Building the Kantorovich potential of five electrons on 9 sites of a face-centred cubic lattice

A finite lattice model has five electrons, at most one per site. With coordinates in units of 1/√2, the sites are A (1,2,0), B (0,3,0), C (2,0,1), D (1,1,1), E (2,2,1), F (1,0,2), G (4,1,2), H (3,2,2), J (4,3,2). The Coulomb pair energy 60/r is rounded to w = 60, 42, 35, 30, 27, 23, 20, 19, 17 at squared distances r² = 1, 2, 3, 4, 5, 7, 9, 10, 12. The mean occupations are ρ = A 0.3, B 0.2, C 0.3, D 0.3, E 0.9, F 0.3, G 0.9, H 0.9, J 0.9. A plan is a mixture of configurations (lists of occupied sites) with these means, and V is the least mean repulsion of any plan. No quantum state with these occupations has less.

The pair energies are
   B  C  D  E  F  G  H  J
A 60 35 60 60 30 23 30 23
B    23 35 35 23 17 23 19
C       60 42 60 35 35 23
D          60 60 27 35 23
E             35 35 60 35
F                27 30 20
G                   60 42
H                      60

Given any potential u on the sites, call a configuration's repulsion minus its sum of u its net energy. If c is the lowest of the 126 net energies, averaging gives V ≥ c + Σ u_i ρ_i. Start from the Fermi–Amaldi potential, 4/5 of Σ_{j≠i} w_ij ρ_j, rounded: u = A 138, B 102, C 138, D 153, E 146, F 120, G 128, H 164, J 123. The lowest is BCDHJ, with c = 336 − 102 − 138 − 153 − 164 − 123 = −344, so V ≥ −344 + 690 = 346.

If every lowest configuration has at most k electrons in a set S, but ρ(S) > k, raising u on S by δ gains δ(ρ(S) − k), until a fuller configuration ties. Each step scans many sets for an S with a large gain. It lists the configurations that are lowest, then one that ties with them soonest and its present net energy.
1. S = EH has ρ = 1.8 but gets 1 from BCDHJ. BCEHJ has 2 there, at 355 − 102 − 138 − 146 − 164 − 123 = −318, so δ = 26. Now u = (138, 102, 138, 153, 172, 120, 128, 190, 123), c = −370, V ≥ 366.8.
2. S = EGHJ has ρ = 3.6 but gets at most 3 from BCDHJ, BCEHJ. BEGHJ has 4 there, at 386 − 102 − 172 − 128 − 190 − 123 = −329, so δ = 41. Now u = (138, 102, 138, 153, 213, 120, 169, 231, 164), c = −493, V ≥ 391.4.
3. S = ABCDFGJ has ρ = 3.2 but gets 3 from BCEHJ, BEGHJ, DEGHJ, EFGHJ. BCEGJ has 4 there, at 306 − 102 − 138 − 213 − 169 − 164 = −480, so δ = 13. Now u = (151, 115, 151, 166, 213, 133, 182, 231, 177), c = −532, V ≥ 394.
4. S = ACEGH has ρ = 3.3 but gets at most 3 from BCEGJ, BCEHJ, BEFGJ, BEGHJ, DEGHJ, EFGHJ. BCEGH has 4 there, at 365 − 115 − 151 − 213 − 182 − 231 = −527, so δ = 5. Now u = (156, 115, 156, 166, 218, 133, 187, 236, 177), c = −547, V ≥ 395.5.
5. S = ACDEF has ρ = 2.1 but gets at most 2 from BCEGH, BCEGJ, BCEHJ, BEGHJ, CEGHJ, DEGHJ, EFGHJ. ACEGJ has 3 there, at 353 − 156 − 156 − 218 − 187 − 177 = −541, so δ = 6. Now u = (162, 115, 162, 172, 224, 139, 187, 236, 177), c = −559, V ≥ 396.1.
6. S = AH has ρ = 1.2 but gets at most 1 from ACEGJ, AEFGJ, BCEGH, BCEGJ, BCEHJ, CEGHJ, DEGHJ, EFGHJ. ACEHJ has 2 there, at 403 − 162 − 162 − 224 − 236 − 177 = −558, so δ = 1. Now u = (163, 115, 162, 172, 224, 139, 187, 237, 177), c = −560, V ≥ 396.3.

The lowest configurations can now be mixed into ρ, and such a plan attains the bound:
probability | configuration | repulsion | sum of u
0.3 | DEGHJ | 60 + 27 + 35 + 23 + 35 + 60 + 35 + 60 + 42 + 60 = 437 | 997
0.2 | EFGHJ | 35 + 35 + 60 + 35 + 27 + 30 + 20 + 60 + 42 + 60 = 404 | 964
0.1 | ACGHJ | 35 + 23 + 30 + 23 + 35 + 35 + 23 + 60 + 42 + 60 = 366 | 926
0.1 | AEFGJ | 60 + 30 + 23 + 23 + 35 + 35 + 35 + 27 + 20 + 42 = 330 | 890
0.1 | AEGHJ | 60 + 23 + 30 + 23 + 35 + 60 + 35 + 60 + 42 + 60 = 428 | 988
0.1 | BCEGH | 23 + 35 + 17 + 23 + 42 + 35 + 35 + 35 + 60 + 60 = 365 | 925
0.1 | BCEHJ | 23 + 35 + 23 + 19 + 42 + 35 + 23 + 60 + 35 + 60 = 355 | 915
Hence V = 0.3·437 + 0.2·404 + 0.1·366 + 0.1·330 + 0.1·428 + 0.1·365 + 0.1·355 = 396.3, which is 35.61 below the mean field, Σ_{i<j} w_ij ρ_i ρ_j = 431.91. Relative to that 35.61, the gap was 141% initially, 83% after step 1, 6.5% after step 3 and 0.56% after step 5.